Raising a lower bound with dressed operators: 8 electrons in 8 orbitals of Cr(CO)(CH₃)₂

Cr(CO)(CH₃)₂, trigonal planar at the metal. Its heavy atoms lie in the xz plane. Bond lengths in Å: Cr–C4, Cr–C8 2.05; C8–H10 1.10. We keep 8 electrons in 8 localized ROHF/def2-SVP orbitals of the triplet, and freeze the other 48. Filled in the mean field: 1 = σ(C8–H10), 2 = σ(Cr–C4), 3 = σ(Cr–C8). Half filled: 4 = dxz(Cr), 5 = d(Cr). Empty: 6 = dyz(Cr), 7 = sd(Cr), 8 = σ*(C8–H10).

Let a_p and b_p remove an up and a down electron from orbital p, and E_pq = a_p†a_q + b_p†b_q. Then H = Σ h_pq E_pq + ½ Σ (pq|rs) (E_pq E_rs − δ_qr E_ps) is defined by these rounded integrals, with h_pq = h_qp and (pq|rs) = (qp|rs) = (rs|pq). Any others are set to zero. That can drop small repulsion integrals, apart from their mean field, which we add to h. With that and the rounding, this H is only a model of the active space. Energies are in millihartree.
h11 = −2844, h22 = −2417, h33 = −2866, h44 = −2810, h55 = −2937, h66 = −2983, h77 = −2017, h88 = −2000, h12 = −4, h13 = −164, h14 = −15, h15 = 11, h16 = −1, h17 = 21, h18 = −210, h23 = −30, h24 = −227, h25 = −131, h26 = 27, h27 = 23, h34 = 156, h35 = −105, h36 = −8, h37 = 117, h38 = −41, h46 = −11, h47 = 20, h48 = −18, h57 = −117, h58 = 3, h68 = 16, h78 = 31
(11|11) = 671, (11|22) = 169, (11|33) = 405, (11|44) = 214, (11|55) = 218, (11|66) = 220, (11|77) = 222, (11|88) = 623, (22|22) = 548, (22|33) = 212, (22|44) = 339, (22|55) = 348, (22|66) = 354, (22|77) = 294, (22|88) = 165, (33|33) = 548, (33|44) = 339, (33|55) = 348, (33|66) = 354, (33|77) = 294, (33|88) = 416, (44|44) = 637, (44|55) = 634, (44|66) = 634, (44|77) = 392, (44|88) = 214, (55|55) = 751, (55|66) = 712, (55|77) = 411, (55|88) = 217, (66|66) = 742, (66|77) = 408, (66|88) = 220, (77|77) = 317, (77|88) = 222, (88|88) = 630
(13|13) = 24, (18|18) = 149, (24|24) = 23, (25|25) = 10, (27|27) = 22, (34|34) = 23, (35|35) = 10, (37|37) = 22, (38|38) = 23, (45|45) = 26, (46|46) = 25, (47|47) = 11, (56|56) = 17, (57|57) = 23, (67|67) = 10
(11|13) = 11, (11|14) = 20, (11|16) = 11, (11|17) = −21, (11|24) = 13, (11|34) = 22, (11|35) = −13, (11|36) = −10, (11|37) = −47, (11|38) = 26, (11|47) = −10, (22|13) = 11, (22|24) = −12, (22|27) = −56, (22|34) = −31, (22|35) = 15, (22|37) = 12, (22|57) = 17, (33|13) = 28, (33|18) = 89, (33|24) = 31, (33|25) = 15, (33|27) = 12, (33|34) = 12, (33|37) = −56, (33|57) = 17, (44|13) = 11, (44|18) = 25, (44|24) = 74, (44|25) = 46, (44|26) = −13, (44|34) = −74, (44|35) = 46, (44|36) = 13, (44|48) = 18, (44|57) = 54, (55|13) = 12, (55|15) = −11, (55|16) = −10, (55|18) = 23, (55|24) = 75, (55|25) = 54, (55|26) = −14, (55|27) = 10, (55|34) = −75, (55|35) = 54, (55|36) = 14, (55|37) = 10, (55|46) = 12, (55|48) = 18, (55|57) = 73, (66|13) = 12, (66|15) = −11, (66|16) = −10, (66|18) = 26, (66|24) = 74, (66|25) = 51, (66|26) = −16, (66|34) = −74, (66|35) = 51, (66|36) = 16, (66|48) = 18, (66|57) = 66, (77|13) = 13, (77|18) = 25, (77|24) = 30, (77|25) = 18, (77|34) = −30, (77|35) = 18, (77|57) = 28, (88|14) = 17, (88|16) = 10, (88|17) = −19, (88|24) = 13, (88|34) = 25, (88|35) = −13, (88|37) = −53, (88|38) = 19, (88|47) = −10
(13|18) = 11, (13|38) = 18, (18|34) = 10, (18|37) = −24, (24|25) = 11, (24|27) = 10, (24|34) = −11, (34|35) = −11, (34|37) = −10

E₀ is the lowest energy of this finite-basis H for 8 electrons with total spin 1. ⟨H⟩ is linear in the moments γ_pq = ⟨E_pq⟩ and Γ(pq|rs) = ⟨E_pq E_rs⟩ − δ_qr γ_ps, the spin-free one- and two-electron reduced density matrices (RDMs). As H is real, we can take the state to be real, with γ_pq = γ_qp and Γ(pq|rs) = Γ(rs|pq) = Γ(qp|sr). Minimizing ⟨H⟩ over all values of the moments that meet a chosen set of necessary conditions is a semidefinite program, and gives a lower bound (the variational 2-RDM method, or bootstrap).

Our operators are the excitations E_pq, the triplet excitations M_pq = √6 b_p†a_q, the singlet pairs S_pq = b_q a_p + b_p a_q, the triplet pairs T_pq = √6 a_q a_p, the hole pairs S† and T†, and c_p = √2 a_p and c†. The square roots only clear fractions. Averaging a state over all directions of its spin leaves γ and Γ unchanged, so we always do so, for trial states too. Then γ and Γ determine the averages of our operators' products. Normal ordering gives
⟨S_pq†S_rs⟩ = Γ(pr|qs) + Γ(ps|qr)
For holes, add 2δ_pq w_rs + 2δ_rs w_pq − δ_ps w_rq − δ_rq w_ps to each Γ(pq|rs), where w = δ − γ.

The N-representability conditions that we impose are:
- Sum rules, two for the number of electrons and one for the total spin: Σ γ_pp = 8, Σ_r Γ(pq|rr) = 7γ_pq and Σ Γ(pq|qp) = −20.
- Box bounds: 0 ≤ γ_pp ≤ 2, 0 ≤ Γ(pp|qq) ≤ 4, and any other γ is within ±1 and Γ within ±2.
- ⟨A†A⟩ ≥ 0 for each single operator A above.
- The square O†O has ⟨O†O⟩ ≥ 0 for every real combination O of the operators in a chosen basis, so that their moment matrix ⟨A†B⟩ is positive semidefinite. It has a block for each type of operator, and the constant 1 counts as type E. Complete blocks give the P (S, T), Q (S†, T†) and G (E, M) conditions.

This H is small enough to diagonalize, so we do that first. To make a trial state, we take the main kets of the exact lowest state, and optimize and round their amplitudes. This trial state, which we don't normalize, gives an upper bound. In its kets, pq creates the singlet pair a_p†b_q† + a_q†b_p†, pp creates a_p†b_p†, and a lone p creates a_p†.
ψ = 200|11 22 33 4 5⟩ − 18|22 33 88 4 5⟩ − 3|11 22 77 4 5⟩ − 3|11 33 77 4 5⟩ + 3|18 22 37 4 5⟩ − 2|11 22 88 4 5⟩ − 2|11 33 44 5 7⟩ − |13 22 88 4 5⟩ + |18 22 44 3 5⟩
Its energy is U ≈ −12999.621, and its correlation energy, counted from its first ket, is 15.6. The orbitals hold 1.98, 2.00, 2.00, 1.00, 1.00, 0.00, 0.00 and 0.02 electrons. By the gap we mean U minus the lower bound, and by a gain or loss a rise or fall of the lower bound. We also solve with complete blocks beforehand, and use that bound and E₀ to judge our progress and decide when to stop.

We start with these operators in the basis:
Complete blocks: E, M, T, T†
The bound is then −13035.2.

The solver's cost grows with the size of the moment matrix, so here we add dressed operators: fixed combinations of up to 8 terms, each of which takes only one row. To find candidates, we take the matrix that each block would have if it were complete, as 1 − θ times its value at the minimizer plus θ times its value in ψ. We search it for small submatrices with a negative eigenvalue, and round the lowest eigenvectors of the most promising. There are three ways to use each: imposing only its own square, adding it to the basis as one operator, so that it can mix with the others in its block, and adding each of its terms separately. Each way includes the one before. At each step we try each candidate as one operator, and keep the one that gains most. Afterwards we compare the three ways for the winner and a random sample of the others. Choices are made before rounding, and ties or very near ties are broken arbitrarily. Gains, losses and computed bounds follow from the rounded gaps, so a very small gain or loss shows as zero. Moments, matrix entries, weights and other diagnostics are each rounded from unrounded values, so they can disagree in the last digits, or show as zero when small. Numbers are computed in floating point unless they are called proved. Proved bounds are rounded outwards, and the windows between them come from the printed numbers, as do percentages. By the minimizer we mean the optimal moments, taken near their analytic centre if they aren't unique.

The dual solution is a certificate: it writes ⟨H⟩ as the bound plus nonnegative terms, such as weighted squares. A term's slack is its value in ψ, so the slacks add up to the gap and show where the bound, or ψ, falls short. In a tight certificate, an operator's square can therefore have a large weight only if the operator nearly annihilates ψ. A certificate's split into squares isn't unique, so squares that we quote in different places can come from different splits. If a square averages to −v at the minimizer, forcing it up to zero should raise the bound by about kv²/2, where k is its stiffness. A new operator often gains more than that, since it allows other squares too. One extra solve gives the stiffness of every square: 1/k = gᵀ(∇²Φ)⁻¹g, where g is the gradient of that average with respect to the independent moments, and Φ = −μ Σ log det is the interior-point solver's barrier, summed over the blocks and scalar inequalities, at the central path's point with μ = gap/200.

Step 1. The gap is 35.6. We try 8 candidates, and show 5.
Slack in each block or other part of the certificate, leaving out any that rounds to zero: single operators 0.1, E 28.5, M 6.7, T 0.1, T† 0.2.
Terms with most slack, taking at most one from each block: the square of E46 + 0.69 E64 − 0.39 E66 + 0.75 + … with weight 15 has 9.
The off-diagonal moments that lower the minimizer's energy most, relative to ψ, are γ24 = 0.05 (0.00 in ψ; coefficient −454 in ⟨H⟩, counting every term with this moment), γ34 = −0.06 (0.00 in ψ; coefficient 312 in ⟨H⟩) and Γ(46|64) = −0.45 (0.00 in ψ; coefficient 25 in ⟨H⟩).
The minimizer has Γ(56|56) = −0.44 (0.00 in ψ; coefficient 17 in ⟨H⟩), Γ(45|45) = −0.30 (0.00 in ψ; coefficient 26 in ⟨H⟩), Γ(46|46) = −0.25 (0.00 in ψ; coefficient 25 in ⟨H⟩), Γ(44|44) = 0, Γ(55|55) = 0 and Γ(66|66) = 0. For O = S55 + S66 + 0.8 S44,
⟨O†O⟩ = 2Γ(55|55) + 2Γ(66|66) + 1.28Γ(44|44) + 4Γ(56|56) + 3.2Γ(45|45) + 3.2Γ(46|46) = 0.00 + 0.00 + 0.00 − 1.76 − 0.96 − 0.80 = −3.52, against less than 0.01 in ψ.
θ | O | ⟨O†O⟩ | in ψ | k | kv²/2 | gain from its square | as one operator | as separate terms
0 | S55 + S66 + 0.8 S44 | −3.5 | <0.01 | 3.2 | 20 | 12.7 | 12.7 | 14.1
0 | S44 + S55 | −1.2 | <0.01 | 2.7 | 1.9 | 2.0 | 2.0 | 2.0
0 | S33† + 0.9 S44† + 0.6 S55† + 0.5 S66† | −1.2 | 1.0 | 1.9 | 1.4 | 1.5 | 1.5 | 1.9
0.7 | S33† + 0.8 S22† + 0.8 S44† + 0.5 S55† + 0.1 S77† | −1.2 | 0.02 | 2.2 | 1.6 | 1.6 | 1.6 | 4.9
0.7 | S33† + 0.6 S44† + 0.3 S55† | −0.45 | 0.001 | 8.3 | 0.8 | 0.7 | 0.7 | 1.7
We keep S55 + S66 + 0.8 S44. Since S66 takes an electron from the nearly empty dyz(Cr), it nearly annihilates ψ, and its square averages to about 0 there.

Step 2. The gap is 22.88. We try 8 candidates, and show 5.
Slack by part: single operators 0.1, E 14.2, M 8.1, T 0.1, T† 0.4.
The minimizer has Γ(46|64) = −0.56 (0.00 in ψ; coefficient 25 in ⟨H⟩), Γ(46|66) = 0.12 (0.00 in ψ; coefficient 0 in ⟨H⟩), Γ(44|66) = 0.56 and Γ(66|66) = 0. For O = S46 − S66,
⟨O†O⟩ = [Γ(44|66) + Γ(46|64)] + 2Γ(66|66) − 4Γ(46|66) = 0.00 + 0.00 − 0.48 = −0.48, against 0 in ψ.
θ | O | ⟨O†O⟩ | in ψ | k | kv²/2 | gain from its square | as one operator | as separate terms
0 | S55 − 0.9 S66 + 0.7 S46 + 0.3 S44 | −1.4 | <0.01 | 2.3 | 2.3 | 1.58 | 2.43 | 4.11
0.7 | S66 − 0.9 S55 − 0.7 S46 | −1.3 | 0 | 2.7 | 2.3 | 1.66 | 1.93 | 4.11
0 | S46 − S66 | −0.48 | 0 | 12 | 1.4 | 1.34 | 1.53 | 1.98
0 | S33† + 0.8 S22† + 0.7 S44† + 0.3 S55† + 0.1 S77† + 0.1 S88† | −0.92 | 0.054 | 4.2 | 1.8 | 1.86 | 1.86 | 5.86
0.7 | S33† + 0.8 S22† + 0.7 S44† + 0.3 S55† + 0.1 S77† | −0.87 | 0.022 | 4.4 | 1.7 | 1.86 | 1.86 | 4.86
We keep S55 − 0.9 S66 + 0.7 S46 + 0.3 S44. Since S46 takes an electron from the nearly empty dyz(Cr), it nearly annihilates ψ, and its square averages to about 0 there.

Step 3. The gap is 20.45. We try 9 candidates, and show 6.
Terms with most slack: the square of E88 + 0.92 E11 + 0.66 E33 − 4.15 + … with weight 286 has 7; the square of M57 + 0.56 M24 − 0.54 M34 − 0.52 M77 + … with weight 10 has 2.1.
The minimizer has Γ(34|34) = −0.18 (0.00 in ψ; coefficient 23 in ⟨H⟩) and Γ(24|24) = −0.14 (0.00 in ψ; coefficient 23 in ⟨H⟩). For A = S33†, B = S22† and C = S44†,
⟨A†A⟩ = 4 − 4γ33 + 2Γ(33|33) = 0
⟨A†B⟩ = 2Γ(23|23) = −0.02, ⟨B†B⟩ = 4 − 4γ22 + 2Γ(22|22) = 0
⟨A†C⟩ = 2Γ(34|34) = −0.36, ⟨B†C⟩ = 2Γ(24|24) = −0.29, ⟨C†C⟩ = 4 − 4γ44 + 2Γ(44|44) = 0.63
So O = A + 0.8B + 0.7C has ⟨O†O⟩ = −0.55, against 0.004 in ψ.
θ | O | ⟨O†O⟩ | in ψ | k | kv²/2 | gain from its square | as one operator | as separate terms
0 | S55 + 0.9 S44 − 0.6 S46 + 0.6 S77 + 0.2 S33 + 0.1 S22 | −1.3 | 0.18 | 2.4 | 2.0 | 1.65 | 3.16 | 5.35
0.7 | S55 − 0.9 S46 + 0.6 S44 + 0.5 S66 + 0.5 S77 + 0.3 S88 | −1.4 | <0.01 | 2.5 | 2.5 | 1.55 | 1.84 | 4.09
0 | S44 + S55 + 0.8 S77 | −0.84 | 0.002 | 5.8 | 2.0 | 1.73 | 2.48 | 4.04
0 | S33† + 0.8 S22† + 0.7 S44† | −0.55 | 0.004 | 5.6 | 0.85 | 0.92 | 0.92 | 2.39
0 | S33† + 0.8 S22† + 0.6 S44† + 0.2 S55† + 0.1 S77† + 0.1 S88† | −0.79 | 0.054 | 5.6 | 1.7 | 1.88 | 1.88 | 5.91
0 | S33† + 0.1 S88† | −0.021 | 0.033 | 2100 | 0.46 | 0.45 | 0.45 | 0.72
We keep S55 + 0.9 S44 − 0.6 S46 + 0.6 S77 + 0.2 S33 + 0.1 S22.

Step 4. The gap is 17.29. We try 9 candidates, and show 5.
The minimizer has Γ(33|33) = 1.86 (2.00 in ψ). For A = S33† and B = S88†,
⟨A†A⟩ = 4 − 4γ33 + 2Γ(33|33) = 0
⟨A†B⟩ = 2Γ(38|38) = −0.30, ⟨B†B⟩ = 4 − 4γ88 + 2Γ(88|88) = 3.95
So O = A + 0.1B has ⟨O†O⟩ = −0.021, against 0.033 in ψ.
θ | O | ⟨O†O⟩ | in ψ | k | kv²/2 | gain from its square | as one operator | as separate terms
0.7 | S55 + 0.8 S46 + 0.6 S77 + 0.5 S66 | −0.69 | 0.001 | 5.5 | 1.3 | 1.24 | 1.73 | 2.09
0 | S55 + 0.9 S46 + 0.7 S77 | −0.64 | 0.001 | 8.5 | 1.7 | 1.57 | 1.75 | 2.09
0 | S33† + 0.1 S88† | −0.021 | 0.033 | 2200 | 0.49 | 0.43 | 0.43 | 0.76
0 | S33† + 0.8 S22† + 0.7 S44† + 0.2 S55† + 0.1 S77† + 0.1 S88† | −0.70 | 0.054 | 4.7 | 1.2 | 1.39 | 1.39 | 5.32
0 | S33† + 0.9 S11† + 0.2 S88† | −0.13 | 0.048 | 110 | 0.93 | 1.03 | 1.03 | 1.57
We keep S55 + 0.9 S46 + 0.7 S77.

Step 5. The gap is 15.54. We try 10 candidates, and show 5.
Slack by part: single operators 0.1, E 9.1, M 5.2, S 0.5, T 0.2, T† 0.4.
The minimizer has Γ(34|34) = −0.13 (0.00 in ψ; coefficient 23 in ⟨H⟩), Γ(24|24) = −0.12 (0.00 in ψ; coefficient 23 in ⟨H⟩), Γ(33|33) = 1.86 (2.00 in ψ), γ22 = 1.95, γ33 = 1.93, γ44 = 0.93, Γ(22|22) = 1.90, Γ(23|23) = −0.01 and Γ(44|44) = 0. For O = S33† + 0.9 S22† + 0.9 S44†,
⟨O†O⟩ = [4 − 4γ33 + 2Γ(33|33)] + 0.81[4 − 4γ22 + 2Γ(22|22)] + 0.81[4 − 4γ44 + 2Γ(44|44)] + 3.6Γ(23|23) + 3.6Γ(34|34) + 3.24Γ(24|24) = 0.00 + 0.00 + 0.23 − 0.04 − 0.47 − 0.39 = −0.67, against 0.004 in ψ.
θ | O | ⟨O†O⟩ | in ψ | k | kv²/2 | gain from its square | as one operator | as separate terms
0 | S44 + S88 + 0.6 S55 + 0.2 S33 + 0.1 S11 + 0.1 S22 | −0.43 | 0.19 | 1.8 | 0.17 | 0.07 | 0.08 | 1.69
0 | S33† + 0.1 S88† | −0.020 | 0.033 | 2300 | 0.46 | 0.42 | 0.42 | 0.77
0 | S33† + 0.9 S22† + 0.9 S44† | −0.67 | 0.004 | 3.2 | 0.72 | 0.91 | 0.91 | 1.94
0.7 | S33† + 0.9 S22† + 0.9 S44† − 0.4 S23† + 0.2 S55† + 0.1 S77† | −0.89 | 0.021 | 3.1 | 1.2 | 1.52 | 1.52 | 3.86
0 | S33† + 0.7 S34† | −0.082 | 0.0017 | 180 | 0.61 | 0.95 | 0.95 | 1.13
We keep S33† + 0.9 S22† + 0.9 S44† − 0.4 S23† + 0.2 S55† + 0.1 S77†.

Step 6. The gap is 14.02. We try 8 candidates, and show 5.
Terms with most slack: the square of E88 + 0.91 E11 + 0.61 E33 − 3.98 + … with weight 412 has 4.6; the square of M37 + 0.88 M35 − 0.82 M38 + 0.8 M25 + … with weight 7.2 has 1.0.
The minimizer has Γ(33|33) = 1.87 (2.00 in ψ) and Γ(34|35) = 0.11 (0.00 in ψ; coefficient −22 in ⟨H⟩). For A = S33†, B = S22† and C = S45†,
⟨A†A⟩ = 4 − 4γ33 + 2Γ(33|33) = 0
⟨A†B⟩ = 2Γ(23|23) = 0.04, ⟨B†B⟩ = 4 − 4γ22 + 2Γ(22|22) = 0
⟨A†C⟩ = 2Γ(34|35) = 0.22, ⟨B†C⟩ = 2Γ(24|25) = −0.17, ⟨C†C⟩ = 2 − γ44 − γ55 + Γ(44|55) + Γ(45|54) = 0.55
So O = A − 0.9B − 0.5C has ⟨O†O⟩ = −0.31, against 0.001 in ψ.
θ | O | ⟨O†O⟩ | in ψ | k | kv²/2 | gain from its square | as one operator | as separate terms
0 | S56 + 0.9 S66 − 0.8 S46 + 0.6 S45 + 0.6 S88 + 0.4 S58 | −0.39 | 0.013 | 0.42 | 0.03 | 0.02 | 0.02 | 0.54
0 | S33† − 0.7 S22† − 0.5 S45† + 0.4 S11† + 0.1 S88† | −0.34 | 0.012 | 11 | 0.64 | 0.69 | 0.70 | 4.43
0 | S33† − 0.9 S22† − 0.5 S45† | −0.31 | 0.001 | 13 | 0.62 | 0.72 | 0.73 | 2.75
0 | S33† + 0.7 S34† + 0.1 S88† | −0.11 | 0.033 | 170 | 1.0 | 1.27 | 1.33 | 2.12
0 | S33† + 0.8 S34† | −0.10 | 0.002 | 130 | 0.65 | 0.96 | 0.98 | 1.30
We keep S33† + 0.7 S34† + 0.1 S88†.

Step 7. The gap is 12.69. We try 8 candidates, and show 6.
The minimizer has Γ(44|55) = 0.50 (1.00 in ψ), Γ(46|55) = −0.09 (0.00 in ψ; coefficient 24 in ⟨H⟩), Γ(45|54) = −0.50, Γ(45|56) = 0.01, Γ(55|66) = 0.13 and Γ(56|65) = −0.13. For O = S45 + S56,
⟨O†O⟩ = [Γ(44|55) + Γ(45|54)] + [Γ(55|66) + Γ(56|65)] + 2[Γ(45|56) + Γ(46|55)] = 0.000 + 0.000 − 0.160 = −0.160, against less than 0.001 in ψ.
θ | O | ⟨O†O⟩ | in ψ | k | kv²/2 | gain from its square | as one operator | as separate terms
0 | S45 + S56 | −0.16 | <0.001 | 3.1 | 0.04 | 0.02 | 0.02 | 0.06
0 | S56 + 0.8 S66 − 0.6 S46 + 0.5 S45 + 0.4 S58 + 0.4 S88 | −0.37 | 0.007 | 0.63 | 0.04 | 0.02 | 0.03 | 0.54
0.7 | S56 + 0.8 S66 + 0.6 S45 − 0.6 S46 + 0.3 S58 + 0.3 S88 | −0.36 | 0.004 | 0.59 | 0.04 | 0.02 | 0.03 | 0.54
0 | S33† − 0.9 S22† − 0.5 S45† + 0.4 S11† + 0.1 S88† | −0.37 | 0.012 | 10 | 0.68 | 0.69 | 1.17 | 3.98
0 | S22† − 0.8 S24† | −0.078 | 0.0014 | 200 | 0.61 | 1.06 | 1.81 | 2.15
0 | S33† + 0.06 S88† | −0.014 | 0.011 | 2400 | 0.24 | 0.29 | 0.61 | 0.79
We keep S22† − 0.8 S24†.

Step 8. The gap is 10.88. We try 8 candidates, and show 5.
θ | O | ⟨O†O⟩ | in ψ | k | kv²/2 | gain from its square | as one operator | as separate terms
0 | S44 − 0.9 S88 − 0.7 S66 + 0.5 S45 − 0.1 S11 | −0.37 | 0.003 | 1.0 | 0.07 | 0.05 | 0.09 | 0.85
0.7 | S44 − S88 − 0.1 S11 | −0.21 | 0.002 | 2.7 | 0.06 | 0.06 | 0.07 | 0.30
0.7 | S33† − 0.7 S22† − 0.5 S45† + 0.4 S11† + 0.1 S88† | −0.25 | 0.012 | 17 | 0.53 | 0.54 | 1.26 | 3.03
0 | S33† − 0.6 S22† − 0.5 S45† + 0.4 S11† + 0.1 S88† | −0.23 | 0.012 | 18 | 0.48 | 0.50 | 1.26 | 3.03
0.7 | S33† − 0.8 S22† − 0.5 S45† | −0.22 | 0.001 | 23 | 0.56 | 0.68 | 1.53 | 2.47
We keep S33† − 0.8 S22† − 0.5 S45†.

Step 9. The gap is 9.35. We try 10 candidates, and show 6.
Terms with most slack: the square of E88 + 0.93 E11 + 0.52 E33 − 3.56 + … with weight 493 has 2.0; the square of M37 + 0.82 M27 + 0.75 M24 + 0.46 M35 + … with weight 11 has 0.7.
The minimizer has Γ(24|34) = 0.09 (0.00 in ψ; coefficient −22 in ⟨H⟩) and Γ(22|33) = 3.88 (4.00 in ψ). For A = S23†, B = S44†, C = S34† and D = S12†,
⟨A†A⟩ = 2 − γ22 − γ33 + Γ(22|33) + Γ(23|32) = 0.015
⟨A†B⟩ = 2Γ(24|34) = 0.178, ⟨B†B⟩ = 4 − 4γ44 + 2Γ(44|44) = 0.31
⟨A†C⟩ = −γ24 + Γ(23|34) + Γ(24|33) = 0.01, ⟨B†C⟩ = −2γ34 + 2Γ(34|44) = 0.09, ⟨C†C⟩ = 2 − γ33 − γ44 + Γ(33|44) + Γ(34|43) = 0.04
⟨A†D⟩ = −γ13 + Γ(12|23) + Γ(13|22) = 0.00, ⟨B†D⟩ = 2Γ(14|24) = −0.03, ⟨C†D⟩ = Γ(13|24) + Γ(14|23) = −0.01, ⟨D†D⟩ = 2 − γ11 − γ22 + Γ(11|22) + Γ(12|21) = 0.00
So O = A − 0.5B + 0.3C − 0.2D has ⟨O†O⟩ = −0.11, against less than 0.001 in ψ.
θ | O | ⟨O†O⟩ | in ψ | k | kv²/2 | gain from its square | as one operator | as separate terms
0 | S44 − 0.8 S88 | −0.13 | 0.022 | 3.7 | 0.03 | 0.02 | 0.05 | 0.19
0 | S44 − 0.8 S88 − 0.6 S66 − 0.1 S11 − 0.1 S23 | −0.27 | 0.024 | 1.7 | 0.06 | 0.04 | 0.06 | 0.80
0.7 | S44 − S88 + 0.4 S55 − 0.4 S66 − 0.1 S11 | −0.31 | 0.002 | 1.5 | 0.07 | 0.04 | 0.04 | 0.64
0 | S44 − 0.7 S66 − 0.7 S88 | −0.23 | 0.017 | 1.7 | 0.04 | 0.03 | 0.06 | 0.56
0 | S23† − 0.5 S44† + 0.3 S34† − 0.2 S12† | −0.11 | <0.001 | 54 | 0.33 | 0.34 | 0.38 | 1.52
0 | S22† + 0.05 S77† | −0.012 | 0.0053 | 4900 | 0.35 | 0.28 | 0.80 | 0.92
We keep S22† + 0.05 S77†.

Step 10. The gap is 8.55. We try 8 candidates, and show 5.
The minimizer has Γ(46|64) = −0.46 (0.00 in ψ; coefficient 25 in ⟨H⟩) and Γ(44|55) = 0.55 (1.00 in ψ). For A = S56, B = S44, C = S46 and D = S45,
⟨A†A⟩ = Γ(55|66) + Γ(56|65) = 0
⟨A†B⟩ = 2Γ(45|46) = −0.07, ⟨B†B⟩ = 2Γ(44|44) = 0
⟨A†C⟩ = Γ(45|66) + Γ(46|65) = 0.05, ⟨B†C⟩ = 2Γ(44|46) = 0.06, ⟨C†C⟩ = Γ(44|66) + Γ(46|64) = 0
⟨A†D⟩ = Γ(45|56) + Γ(46|55) = −0.07, ⟨B†D⟩ = 2Γ(44|45) = −0.04, ⟨C†D⟩ = Γ(44|56) + Γ(45|64) = 0.01, ⟨D†D⟩ = Γ(44|55) + Γ(45|54) = 0
So O = A + 0.9B − 0.8C + 0.7D has ⟨O†O⟩ = −0.45, against 0.001 in ψ.
θ | O | ⟨O†O⟩ | in ψ | k | kv²/2 | gain from its square | as one operator | as separate terms
0 | S44 − S46 | −0.12 | 0.001 | 19 | 0.14 | 0.13 | 0.15 | 0.43
0 | S56 + 0.9 S44 − 0.8 S46 + 0.7 S45 | −0.45 | 0.001 | 0.74 | 0.07 | 0.04 | 0.05 | 0.50
0 | S33† + 0.06 S88† | −0.013 | 0.011 | 1400 | 0.12 | 0.13 | 0.56 | 0.61
0 | S23† − 0.5 S44† | −0.094 | 0 | 64 | 0.28 | 0.32 | 0.42 | 1.07
0.7 | S23† − 0.5 S44† − 0.1 S45† | −0.10 | 0 | 62 | 0.31 | 0.36 | 0.44 | 1.63
We keep S33† + 0.06 S88†.

With 10 dressed operators, the bound is −13007.61 and the gap is 7.99. We stop here to keep the program small. The operators' squares alone would leave a gap of 14.98, and their separate terms (17 operators) would leave 6.30.
For comparison, a greedy search with up to 10 plain operators picks these, with the gap after each: S44, S55 and S66 → 21.46; S46 → 18.77; S77 → 16.41; S22†, S33†, S44† and S55† → 13.02; S77† → 11.64.

Completing every block, which gives all of P, Q and G, would leave a gap of 3.20. Adding the T1 and T2 conditions as well, ⟨O†O + OO†⟩ ≥ 0 for every cubic O, would leave 0.549.

The sum-of-squares certificate for the conditions that we chose, rounded to rational numbers and verified in exact arithmetic, proves E₀ ≥ −13007.61. These are some of its main squares:
weight | operator | slack
613 | E88 + 0.92 E11 + 0.46 E33 − 3.28 + … | 1.3
427 | E18 + 0.1 E81 + 0.08 E33 − 0.07 E22 + … | 0.2
122 | E77 + 0.8 E22 + 0.41 E33 − 2.73 + … | 0.3
112 | M18 + 0.24 M88 + 0.18 M11 − 0.1 M81 + … | 0.1
85 | E37 − 0.21 E33 + 0.17 E57 + 0.33 + … | 0.5
22 | M38 − 0.19 M17 − 0.16 M13 − 0.14 M68 + … | 0.3
The sum E11 + E88 counts the electrons in σ(C8–H10) and σ*(C8–H10) together, and that number fluctuates much less than its parts: its variance is 0.00045 in ψ, against 0.033 for E88 alone.
To see why E18 and E81 go together, note that E18|22 33 88 4 5⟩ = E81|11 22 33 4 5⟩. These kets have amplitudes −18 and 200 in ψ, so they cancel in E18 + 0.09 E81. Its square averages to 0.0020 in ψ, against 0.018 for E18 alone.
The sum M11 + M88 is √6 times the spin-lowering operator of σ(C8–H10) and σ*(C8–H10) together, whose spins largely cancel: its square averages to 0.00015 in ψ, against 0.0028 for M88 alone.

With the trial state, we have proved −13007.61 ≤ E₀ ≤ −12999.62, a window of 7.99, or 51% of ψ's correlation energy. Our earlier diagonalization gave E₀ ≈ −13000.01, so the lower bound is off by 7.60 and the upper by 0.39.